A one-dimensional mixture of four Bose gases with contact repulsion

Spinless particles fill an infinite line, with ħ = 1, total density 1 and pair potentials λc δ(x − x′). We bound the ground-state energy per particle, E, at λ = 0.02, 0.2, 1 and 2.

Species | Density | Mass | c with A | c with B | c with C | c with D
A (boson) | 0.6 | 1 | 2 | 1 | 0 | 1
B (boson) | 0.1 | 1 | 1 | 8 | 4 | 1
C (boson) | 0.1 | 2 | 0 | 4 | 4 | 2
D (boson) | 0.2 | 1 | 1 | 1 | 2 | 3

Bounds on E and e(γ) are rounded outwards (lower ones down, upper ones up). Gaps come from the printed numbers.

A Lieb–Liniger gas of density n, inverse mass μ and coupling g has the energy density μn³e(γ)/2, with γ = g/(μn). Here e rises from γ at weak coupling to π²/3, and is enclosed from its integral equation, at the unrounded γ. The lowest state of any symmetry is bosonic, so this is a lower bound for any set of species that share μ and g. Split H into such pieces, where the μ's of those that hold a species add to at most its 1/mass, and the g's of those that hold a pair to at most its λc. The pieces' energies add to a lower bound.

λ | Piece | n | μ | g | γ | e(γ) ≥ | Energy
0.02 | BCD | 0.4 | 0.18 | 0.02 | 0.278 | 0.2206 | 0.001271
0.02 | AB | 0.7 | 0.38 | 0.02 | 0.0752 | 0.06680 | 0.004353
0.02 | AD | 0.8 | 0.615 | 0.02 | 0.0407 | 0.03727 | 0.005868
0.02 | BC | 0.2 | 0.15 | 0.04 | 1.33 | 0.7923 | 0.000475
0.02 | CD | 0.3 | 0.17 | 0.02 | 0.392 | 0.2978 | 0.000683
0.02 | B | 0.1 | 0.29 | 0.08 | 2.76 | 1.286 | 0.000186
So E ≥ 0.01283. Unused coupling: BC 0.02.
0.2 | ABD | 0.9 | 0.41 | 0.14 | 0.379 | 0.2894 | 0.04325
0.2 | BCD | 0.4 | 0.089 | 0.06 | 1.69 | 0.9355 | 0.00266
0.2 | AB | 0.7 | 0.14 | 0.06 | 0.612 | 0.4329 | 0.01039
0.2 | AD | 0.8 | 0.18 | 0.06 | 0.417 | 0.3136 | 0.01445
0.2 | BC | 0.2 | 0.084 | 0.4 | 23.8 | 2.803 | 0.00094
0.2 | CD | 0.3 | 0.321 | 0.337 | 3.50 | 1.475 | 0.00639
0.2 | A | 0.6 | 0.27 | 0.14 | 0.864 | 0.5708 | 0.01664
0.2 | B | 0.1 | 0.277 | 0.94 | 33.9 | 2.935 | 0.00041
0.2 | C | 0.1 | 0.006 | 0.003 | 5.00 | 1.768 | 0.00001
So E ≥ 0.0951. Unused coupling: BC 0.34, CD 0.003, DD 0.003.
1 | ABD | 0.9 | 0.63 | 1 | 1.76 | 0.9651 | 0.2216
1 | BC | 0.2 | 0.13 | 2 | 76.9 | 3.125 | 0.0016
1 | CD | 0.3 | 0.37 | 2 | 18.0 | 2.672 | 0.0133
1 | A | 0.6 | 0.37 | 1 | 4.50 | 1.682 | 0.0672
1 | B | 0.1 | 0.24 | 5 | 208 | 3.227 | 0.0004
So E ≥ 0.304. Unused coupling: BC 2.
2 | ABD | 0.9 | 0.7 | 2 | 3.17 | 1.396 | 0.3562
2 | BC | 0.2 | 0.2 | 4 | 100 | 3.162 | 0.0025
2 | CD | 0.3 | 0.296 | 4 | 45.0 | 3.016 | 0.0121
2 | A | 0.6 | 0.3 | 2 | 11.1 | 2.383 | 0.0772
2 | B | 0.1 | 0.1 | 10 | 1000 | 3.276 | 0.0002
So E ≥ 0.448. Unused coupling: BC 4.

From above, a group of species shares one Lieb–Liniger wavefunction, with μ averaged over its particles and g over its pairs. Groups that overlap are independent, and add the mean field λc n n′ for each two of their species. Separate domains divide the line; n is then the density inside one, and its energy is weighted by its share.

λ | Group | Domain (share) | n | μ | g | γ | e(γ) ≤ | Energy
0.02 | A | 1 (1) | 0.6 | 1 | 0.04 | 0.0667 | 0.05966 | 0.006443
0.02 | BC | 1 (1) | 0.2 | 0.75 | 0.1 | 0.667 | 0.4641 | 0.001392
0.02 | D | 1 (1) | 0.2 | 1 | 0.06 | 0.300 | 0.2361 | 0.000944
Mean field adds 0.004800, so E ≤ 0.01358.
0.2 | A | 1 (1) | 0.6 | 1 | 0.4 | 0.667 | 0.4641 | 0.05012
0.2 | BC | 1 (1) | 0.2 | 0.75 | 1 | 6.67 | 2.004 | 0.00601
0.2 | D | 1 (1) | 0.2 | 1 | 0.6 | 3.00 | 1.353 | 0.00541
Mean field adds 0.04800, so E ≤ 0.1096.
1 | A | 1 (1) | 0.6 | 1 | 2 | 3.33 | 1.436 | 0.1551
1 | BCD | 1 (1) | 0.4 | 0.875 | 2.75 | 7.86 | 2.133 | 0.0597
Mean field adds 0.1800, so E ≤ 0.395.
2 | A | 1 (0.67) | 60/67 | 1 | 4 | 4.47 | 1.676 | 0.4032
2 | C | 1 (0.67) | 10/67 | 0.5 | 8 | 107 | 3.171 | 0.0018
2 | B | 2 (0.33) | 10/33 | 1 | 16 | 52.8 | 3.055 | 0.0140
2 | D | 2 (0.33) | 20/33 | 1 | 6 | 9.90 | 2.304 | 0.0846
Mean field adds 0.1212, so E ≤ 0.625.

Method | λ = 0.02 | λ = 0.2 | λ = 1 | λ = 2
E ≥, pieces of one species (0.03 s per λ) | 0.00806 | 0.0574 | 0.167 | 0.230
E ≥, pieces of up to two species (0.1 s) | 0.01249 | 0.0928 | 0.287 | 0.410
E ≥, pieces of up to three species (0.1 s) | 0.01283 | 0.0951 | 0.304 | 0.448
E ≥, pieces of up to four species (0.1 s) | 0.01283 | 0.0951 | 0.304 | 0.448
E ≤, all independent | 0.01367 | 0.1135 | 0.448 | 0.791
E ≤, one group | 0.01408 | 0.1187 | 0.429 | 0.667
E ≤, all apart | 0.02494 | 0.1911 | 0.595 | 0.850
E ≤, best grouping | 0.01358 | 0.1096 | 0.395 | 0.625
best gap/upper bound | 5.5% | 13% | 23% | 28%